When does a Dirac level dive? Critical couplings of the softened Coulomb field (1 − e^(−0.25r))/r in two dimensions

In the continuum in two dimensions (ħ = c = 1, unit mass), the radial Dirac equations are G′ + κG/r = (1 + E − V)F and F′ − κF/r = (1 − E + V)G. Here V = −ζf, with f = (1 − e^(−0.25r))/r. For κ = −1/2, 1/2 and −3/2, bound the ζ at which the lowest level reaches the lower continuum, E = −1. Errors are relative to that ζ.

Bounds are rounded outwards (lower ones down, upper ones up). Errors come from the printed numbers.

At E = −1, eliminating F leaves the form ∫[(G′ + κG/r)²/(ζf) + (2 − ζf)G²] dr, which is positive until the level dives. Completing the square with any y(r) gives ζ ≥ inf L, where L = (2 + y′ − 2κy/r)/((1 + y²)f). Setting the form to zero for a trial G, with averages in G², gives ζ ≤ (1 + √(1 + PK))/P, with P = ⟨f⟩ and K = ⟨(G′/G + κ/r)²/f⟩. From a simple start, and with coefficients from convex optimization, each step adds the term that does best and can be rounded and proved in interval arithmetic, with near ties going to the shorter formula. A few of the others, picked by rank, are compared with it, using unrounded and uncertified optima. The tables give L at a few radii, the lower bound's error, and the time to round and prove it. Errors are measured from the middle of a validated node count's interval.

Take κ = −1/2.
1. With y = 0.2, L = (2 + 0.2/r)/(1.04f) ≥ 9.54, tightest at r ≈ 0.86.
2. Adding ln(1 + 0.5r) removes 98% of the error. That gain would be 99% as large with 1/(5 + r) and 45% with r/(0.25 + r²). With y = 0.008 + 0.533 ln(1 + 0.5r), y′ + y/r = 0.008/r + 0.533(ln(1 + 0.5r)/r + 1/(2 + r)) and L ≥ 10.33, tightest at r ≈ 0.44 and 1.9.
3. Adding r/(5 + r) removes 91% of the error. That gain would be 62% as large with r e^(−2r) and 9.1% with e^(−0.5r). With y = 0.00193 + 1.417 ln(1 + 0.5r) − 2.1146r/(5 + r), y′ + y/r = 0.00193/r + 1.417(ln(1 + 0.5r)/r + 1/(2 + r)) − 2.1146(10 + r)/(5 + r)² and L ≥ 10.3423, tightest at r ≈ 0.42, 1.7 and 4.3.
4. Adding r e^(−2r) removes 78% of the error. That gain would be 98% as large with e^(−5r) and 19% with r/(1 + r). With y = 0.0003 + 1.37 ln(1 + 0.5r) − 1.996r/(5 + r) + 0.00526r e^(−2r), y′ + y/r = 0.0003/r + 1.37(ln(1 + 0.5r)/r + 1/(2 + r)) − 1.996(10 + r)/(5 + r)² + 0.01052(1 − r)e^(−2r) and L ≥ 10.34321, tightest at r ≈ 0.23 and 1.4.
A node count gives 10.343471 < ζ < 10.343472.
step | L(0.1) | L(0.58) | L(1.3) | L(2.2) | L(4) | error | time
1 | 15.58 | 9.69 | 9.70 | 10.46 | 12.47 | 7.8% | 7 ms
2 | 10.494 | 10.333 | 10.337 | 10.332 | 10.469 | 0.13% | 30 ms
3 | 10.3768 | 10.3427 | 10.3425 | 10.3426 | 10.3425 | 0.011% | 0.1 s
4 | 10.34594 | 10.34367 | 10.34322 | 10.34332 | 10.34449 | 0.0025% | 0.2 s
G = √r e^(−0.65r) has P = 13/62 ≈ 0.209677 and K = ⟨0.65²/f⟩ ≈ 2.04588, so ζ ≤ 10.48 (1.3%). G = √r e^(−0.2r²) has P ≈ 0.211958 and K = ⟨(0.4r)²/f⟩ ≈ 2.06172, so ζ ≤ 10.374 (0.30%).

Take κ = 1/2.
1. With y = −0.2, L = (2 + 0.2/r)/(1.04f) ≥ 9.5, tightest at r ≈ 0.86.
2. Adding 1/√r removes 95% of the error. That gain would be 96% as large with r/(0.5 + r). With y = 1.04 − 1.564/√r, y′ − y/r = −1.04/r + 2.346/r^(3/2) and L ≥ 11.67, tightest at r ≈ 0.68 and 2.3.
3. Adding r/(0.5 + r) removes 69% of the error. That gain would be 85% as large with e^(−r). With y = 5.2 − 3.295/√r − 3.676r/(0.5 + r), y′ − y/r = −5.2/r + 4.9425/r^(3/2) + 3.676r/(0.5 + r)² and L ≥ 11.751, tightest at r ≈ 2.2.
A node count gives 11.7872 < ζ < 11.7873.
step | L(0.3) | L(1) | L(1.9) | L(3) | L(5) | error | time
1 | 10.6 | 9.6 | 10.2 | 11.3 | 13.7 | 19% | 9 ms
2 | 12.38 | 11.73 | 11.70 | 11.75 | 12.57 | 0.99% | 40 ms
3 | 11.759 | 11.762 | 11.755 | 11.789 | 12.268 | 0.31% | 0.1 s
G = r^(3/2) e^(−0.88r) has P = 4697132/24361803 ≈ 0.192807 and K = ⟨(2/r − 0.88)²/f⟩ ≈ 3.41143, so ζ ≤ 11.865 (0.66%). G = r² e^(−1.1r) has P = 4436751/23059204 ≈ 0.192407 and K = ⟨(2.5/r − 1.1)²/f⟩ ≈ 3.19277, so ζ ≤ 11.801 (0.12%).

Take κ = −3/2.
1. With y = 0.4, L = (2 + 1.2/r)/(1.16f) ≥ 11.39, tightest at r ≈ 2.0.
2. Adding r/(10 + r) removes 98% of the error. That gain would be 99.6% as large with e^(−0.2r). With y = 0.035 + 1.884r/(10 + r), y′ + 3y/r = 0.105/r + 1.884(40 + 3r)/(10 + r)² and L ≥ 12.021, tightest at r ≈ 1.3 and 3.3.
3. Adding e^(−2r) removes 63% of the error. That gain would be 82% as large with r/(0.04 + r²). With y = 0.036 + 1.8733r/(10 + r) − 0.036e^(−2r), y′ + 3y/r = 0.108/r + 1.8733(40 + 3r)/(10 + r)² + 0.036(2 − 3/r)e^(−2r) and L ≥ 12.0281, tightest at r ≈ 1.2 and 3.0.
A node count gives 12.03233 < ζ < 12.03234.
step | L(0.6) | L(1.3) | L(2.1) | L(3.1) | L(5) | error | time
1 | 14.85 | 11.81 | 11.40 | 11.83 | 13.53 | 5.3% | 9 ms
2 | 12.144 | 12.022 | 12.027 | 12.023 | 12.080 | 0.094% | 60 ms
3 | 12.0448 | 12.0283 | 12.0306 | 12.0282 | 12.0988 | 0.035% | 0.1 s
G = r^(3/2) e^(−0.86r) has P = 4397911/22936119 ≈ 0.191746 and K = ⟨0.86²/f⟩ ≈ 3.92108, so ζ ≤ 12.118 (0.71%). G = r² e^(−1.1r) has P = 4436751/23059204 ≈ 0.192407 and K = ⟨(0.5/r − 1.1)²/f⟩ ≈ 3.82505, so ζ ≤ 12.046 (0.11%).

The local and trial bounds alone prove that κ = −1/2 dives before κ = 1/2, and prove that κ = 1/2 dives before κ = −3/2.